Moment hierarchy for the spin-1 Heisenberg model on a 1/3-depleted body-centred cubic lattice, J = (0.5, 0.6, −1)

Spins 1 sit on an infinite body-centred cubic lattice with 1/3 of its sites removed. Its 3D cell has four sites (A, B, C1, C2), and B(−1,0,0) is B shifted by (−1,0,0) cells. Each cell's ten bonds form three symmetry classes:
class 1, J₁ = 0.5: A–B, A–B(−1,0,0), A–B(0,−1,0), A–B(−1,−1,0) (making sheets)
class 2, J₂ = 0.6: A–C1, A–C1(−1,0,0), A–C2(0,0,−1), A–C2(−1,0,−1) (making one-dimensional strands)
class 3, J₃ = −1: C1–C2, C1–C2(−1,0,0) (making chains)
H = Σ J Sᵢ·Sⱼ counts each bond once, with ħ = 1. Bound the ground-state energy per site, e.

Bounds and proved ranges are rounded outwards (lower ends down, upper ends up), and a tiny safety margin can shift even round values. Gaps and percentages come from the printed numbers.

Let c₁, c₂, c₃ be the means of ⟨S·S⟩ over each class. Then e = 0.5 c₁ + 0.6 c₂ − 0.5 c₃. Squares give a first bound. Their four-spin terms cancel by S×S = iS, and an unbonded pair is given its extreme S·S.
Let S be A's spin, and L₁ the sum over B, B(−1,0,0), B(0,−1,0), B(−1,−1,0) and L₂ the sum over C1, C1(−1,0,0), C2(0,0,−1), C2(−1,0,−1). For U = −8.22 S − 0.82 L₁ − L₂ + iS×(0.82 L₁ + L₂) and V = 8.22 + S·(0.82 L₁ + L₂),
  0 ≤ U†·U + V² = 202.7052 + 38.4252 S·L₁ + 46.32 S·L₂ + 2.0172 L₁² + 4.92 L₁·L₂ + 3L₂².
On average S·L₁ = 4c₁, S·L₂ = 4c₂, L₁² ≤ 20, L₁·L₂ ≤ 16 and L₂² ≤ 20, so 153.7008 c₁ + 185.28 c₂ ≥ −381.7692.
Multiplying by 0.003238 gives e ≥ −1.23617 + R, with the remainder R = 0.00232 c₁ + 0.00007 c₂ − 0.5 c₃ (rounded away from zero). Since c₁ ≥ −2, c₂ ≥ −2 and c₃ ≤ 1, R ≥ −0.50478. So e ≥ −1.7410.

Any state bounds e from above. These repeat a unit along the given cell vectors, perhaps with commuting or disjoint gates on top, so that interval arithmetic can evaluate them on the infinite lattice.
optimized unit | repeated by | e ≤
four unentangled spins | (1,0,0) (0,1,0) (0,0,1) | −1.6 + 10⁻⁶
four spins with 10 commuting gates exp(−iθSᶻSᶻ), one a bond, in local axes | (1,0,0) (0,1,0) (0,0,1) | −1.6900
two 8-site clusters | (2,1,−1) (1,−1,0) (0,1,1) | −1.6554
two 8-site clusters joined by four 3-site and two 2-site gates | (2,0,0) (1,1,−1) (1,−1,−1) | −1.6836

The matrix ⟨P†Q⟩ over any list of operators is positive semidefinite in every state. A ground state averaged over symmetries keeps its energy, so entries can be equated under translations and 8 point operations, and many vanish or coincide by spin symmetries and time reversal. Optimizing over the remaining entries, or moments, is a semidefinite program, whose dual certificate is verified in interval arithmetic. Lists are centred on A, B and C1, with 1 included, and reach is the sum of an operator's sites' distances from the centre, in bonds. For example, with A, B, C1 as sites 0 to 2, the matrix's real part, summed over components, includes
P \ Q | S₀ | S₁ | S₂ | iS₀×S₁ | iS₀×S₂
S₀ | 2 | c₁ | c₂ | −c₁ | −c₂
S₁ | c₁ | 2 | ⟨S₁·S₂⟩ | c₁ | 0
S₂ | c₂ | ⟨S₁·S₂⟩ | 2 | 0 | c₂
iS₀×S₁ | −c₁ | c₁ | 0 | 4 − c₁ − ⟨(S₀·S₁)²⟩ | 2⟨S₁·S₂⟩ − Re⟨(S₀·S₁)(S₀·S₂)⟩
iS₀×S₂ | −c₂ | 0 | c₂ | 2⟨S₁·S₂⟩ − Re⟨(S₀·S₁)(S₀·S₂)⟩ | 4 − c₂ − ⟨(S₀·S₂)²⟩

rung | operators added (how many at each centre) | moments | e ≥ | relative gap to −1.6900 | uncertified c₁, c₂, c₃ | seconds
1 | Sᵢ to reach 1 (9+5+5) | 16 | −3.2001 | 89% | −2.00, −2.00, 2.00 | <0.1
2 | Sᵢ to reach 2 (23+25+19) | 64 | −3.2001 | 89% | −2.00, −2.00, 2.00 | <0.1
3 | Sᵢ·Sⱼ on bonds to reach 1 (8+4+4) | 82 | −3.2001 | 89% | −2.00, −2.00, 2.00 | <0.1
4 | Sᵢ×Sⱼ on bonds to reach 3 (32+32+24) | 306 | −1.7724 | 4.9% | −1.14, −1.19, 0.98 | 0.1
5 | rank-2 SᵢSⱼ on bonds to reach 1 (8+4+4) | 306 | −1.7724 | 4.9% | −1.14, −1.19, 0.98 | 0.1
6 | products of spins two steps apart to reach 2 (126+78+60) | 1184 | −1.7147 | 1.5% | −1.10, −1.12, 0.98 | 0.9
7 | three-spin products to reach 2 (112+24+24) | 1375 | −1.7126 | 1.3% | −1.10, −1.12, 0.98 | 2
8 | Sᵢ to reach 4 (133+117+107); Sᵢ·Sⱼ on bonds to reach 5 (96+84+72); rank-2 SᵢSⱼ on bonds to reach 3 (32+32+24) | 4423 | −1.7076 | 1.0% | −1.09, −1.12, 0.98 | 27
Rank 2 is the symmetric traceless part of the tensor product, and pairs two steps apart get all three products. Three-spin products live on connected triples, as Sᵢ(Sⱼ·Sₖ) and Sᵢ·(Sⱼ×Sₖ). The levels of an eight-arm star require 4c₁ + 4c₂ ≥ −9, but rungs 1, 2, 3, 4 and 5 have −16.00, −16.00, −16.00, −9.32 and −9.32. Rung 6 has −8.88.

Starting from rung 7's −1.7126, each group of operators is either dropped or extended by one shell, and the extensions' gains were used to choose rung 8:
operators | e ≥ if dropped | next reach (how many) | moments | e ≥ if extended
Sᵢ | −1.7369 | 3 (63+53+47) | 1935 | −1.7094
Sᵢ·Sⱼ on bonds | −1.7164 | 3 (32+32+24) | 1643 | −1.7124
Sᵢ×Sⱼ on bonds | −1.7770 | 5 (96+84+72) | 2959 | −1.7091
rank-2 SᵢSⱼ on bonds | −1.7126 | 3 (32+32+24) | 1643 | −1.7126
products of spins two steps apart | −1.7227 | not run | – | –
three-spin products | −1.7147 | 3 (208+136+104) | 3141 | −1.7095
Dropping Sᵢ×Sⱼ on bonds costs most, 0.0644 or 285% of that rung's gap. Of the extensions that were run, that of Sᵢ×Sⱼ on bonds gains most, 0.0035 or 15% of that rung's gap.

Rung 8 raises the −1.7410 worked out above to −1.7076, with a separate certificate that isn't printed. So −1.7076 ≤ e ≤ −1.6900, which is 0.0900 to 0.1076 below the unentangled state's −1.6. Quantum Monte Carlo on 960 sites at temperature 1/20 gives an uncertified −1.7029 ± 0.0004, 27% of the way from the lower bound to the upper. Minimizing and maximizing a mean under rung 7 and e ≤ −1.6900 bounds it too.
symmetry-averaged mean | rung 8, uncertified | best trial state | proved range
c₁ | −1.095 | −1.085 | −1.155 to −0.996
c₂ | −1.119 | −1.102 | −1.186 to −1.025
c₃ | 0.978 | 0.973 | ≥ 0.925
S·S on A–A(1,0,0) (2 steps) | 0.936 | not run | ≥ 0.769
S·S on A–A(0,1,0) (2 steps) | 0.896 | not run | ≥ 0.604
S·S on A–B(1,0,0) (3 steps) | −0.918 | not run | −1.137 to −0.618
S·S on A–C1(1,0,0) (3 steps) | −0.930 | not run | not run
S·S on A–A(2,0,0) (4 steps) | 0.885 | not run | not run

At other values of the spin S, rung 7 and a state with commuting gates, its repeating unit and angles chosen afresh for each row, give these bounds, beside the rung's uncertified means, all divided by S²:
S | e/S² ≥ | e/S² ≤ | relative gap | c₁ | c₂ | c₃ | S·S on A–A(1,0,0)
1/2 | −1.8334 | −1.7876 | 2.6% | −1.20 | −1.25 | 0.96 | 0.88
3/2 | −1.6738 | −1.6592 | 0.88% | −1.06 | −1.08 | 0.99 | 0.96
2 | −1.6548 | −1.6441 | 0.65% | −1.05 | −1.06 | 0.99 | 0.97
5/2 | −1.6436 | −1.6351 | 0.52% | −1.04 | −1.05 | 0.99 | 0.98
3 | −1.6362 | −1.6292 | 0.43% | −1.03 | −1.04 | 0.99 | 0.98